Handy–Bessis bounds for a superconducting island with Josephson energy −15 cos 2φ − 15 sin 3φ

A superconducting island has H = 4n² + V in units of its charging energy e²/2C, with V = −15 cos 2φ − 15 sin 3φ. The phase φ has period 2π, and n = −i d/dφ counts Cooper pairs, with no cut-off. V has local minima of −24.5 at φ ≈ 0.369 and 2.77; a local minimum of 0 at φ ≈ −1.57; local maxima of 10.6 at φ ≈ −2.37 and −0.767; a local maximum of 30.0 at φ ≈ 1.57. Bound the lowest level, E₀.

Bounds, including derived ones, are rounded outwards (lower ones down, upper ones up). Widths come from the printed numbers.

The lowest state has no node, so cₜ = ∫ψ cos tφ dφ and sₜ = ∫ψ sin tφ dφ are the moments of a positive measure. For a test function h, (H − E)h = R with
  R = −4h″ + (−15 cos 2φ − 15 sin 3φ − E)h.
At E = E₀, ∫Rψ dφ = 0. Taking h = cos tφ and sin tφ gives
  −7.5cₜ₊₂ + [4t² − E]cₜ − 7.5cₜ₋₂ − 7.5sₜ₊₃ + 7.5sₜ₋₃ = 0
  7.5cₜ₊₃ − 7.5cₜ₋₃ − 7.5sₜ₊₂ + [4t² − E]sₜ − 7.5sₜ₋₂ = 0
With c₀ = 1, in terms of E, c₁, s₁, c₂, s₂ and c₃,
  s₃ = (−E − 15c₂)/15
  c₄ = (−E − 23s₁ + 2Es₁)/15
  s₄ = (−7c₁ − 2Ec₁ − 15s₂ − 15c₃)/15
  c₅ = (8c₁ − 2Ec₁ − 47s₂ + 2Es₂ − 15c₃)/15
  s₅ = (−15 + E + 8s₁ − 2Es₁ + 32c₂ − 2Ec₂)/15

Their Toeplitz matrix must be positive. Where that fails, some h has R > 0, which the integral above forbids at E₀. The table has the best bounds found as more moments are used, each with an exactly checked h. Diagonalization guides the search for E. The interval's width is relative to the first excitation energy, E₁ − E₀ ≈ 0.413.

moments up to | matrix size | E₀ | width | seconds
harmonic 4 | 5 | [−23.66, 12.19] | 87 | 0.03
harmonic 6 | 7 | [−14.14, 0.40] | 35 | 0.03
harmonic 8 | 9 | [−10.36, −7.06] | 8.0 | 0.05
harmonic 10 | 11 | [−9.35, −8.42] | 2.3 | 0.07
harmonic 12 | 13 | [−8.936, −8.865] | 0.17 | 0.1
harmonic 14 | 15 | [−8.9019, −8.8998] | 0.0051 | 0.2
harmonic 16 | 17 | [−8.90107, −8.90065] | 0.0010 | 0.2
harmonic 20 | 21 | [−8.90085932, −8.90085910] | 5.3×10⁻⁷ | 0.5

E₀ is concave in the coefficient of cos 2φ in V, with slope ⟨cos 2φ⟩. The same method gives E₀ ≥ −9.18695002 at −15.5 and E₀ ≥ −8.61806184 at −14.5. The chords to E₀ ≤ −8.90085910 at −15 put ⟨cos 2φ⟩ in [0.5655, 0.5722], and diagonalization gives 0.5689.

Let E* be the lowest level for V = −15 cos 2φ − 7.5 sin 3φ. With test functions h,
  R = −4h″ + (−15 cos 2φ − 7.5 sin 3φ − E)h
  −7.5cₜ₊₂ + [4t² − E]cₜ − 7.5cₜ₋₂ − 3.75sₜ₊₃ + 3.75sₜ₋₃ = 0
  3.75cₜ₊₃ − 3.75cₜ₋₃ − 7.5sₜ₊₂ + [4t² − E]sₜ − 7.5sₜ₋₂ = 0
  s₃ = (−2E − 30c₂)/15
  c₄ = (−4E − 46s₁ + 4Es₁ − 45c₂)/15
  s₄ = (−14c₁ − 4Ec₁ − 15s₂ − 30c₃)/15
Moments up to harmonic 20 put E* in [−6.388906388, −6.388906351], and E* − E₀ in [2.511952712, 2.511952969].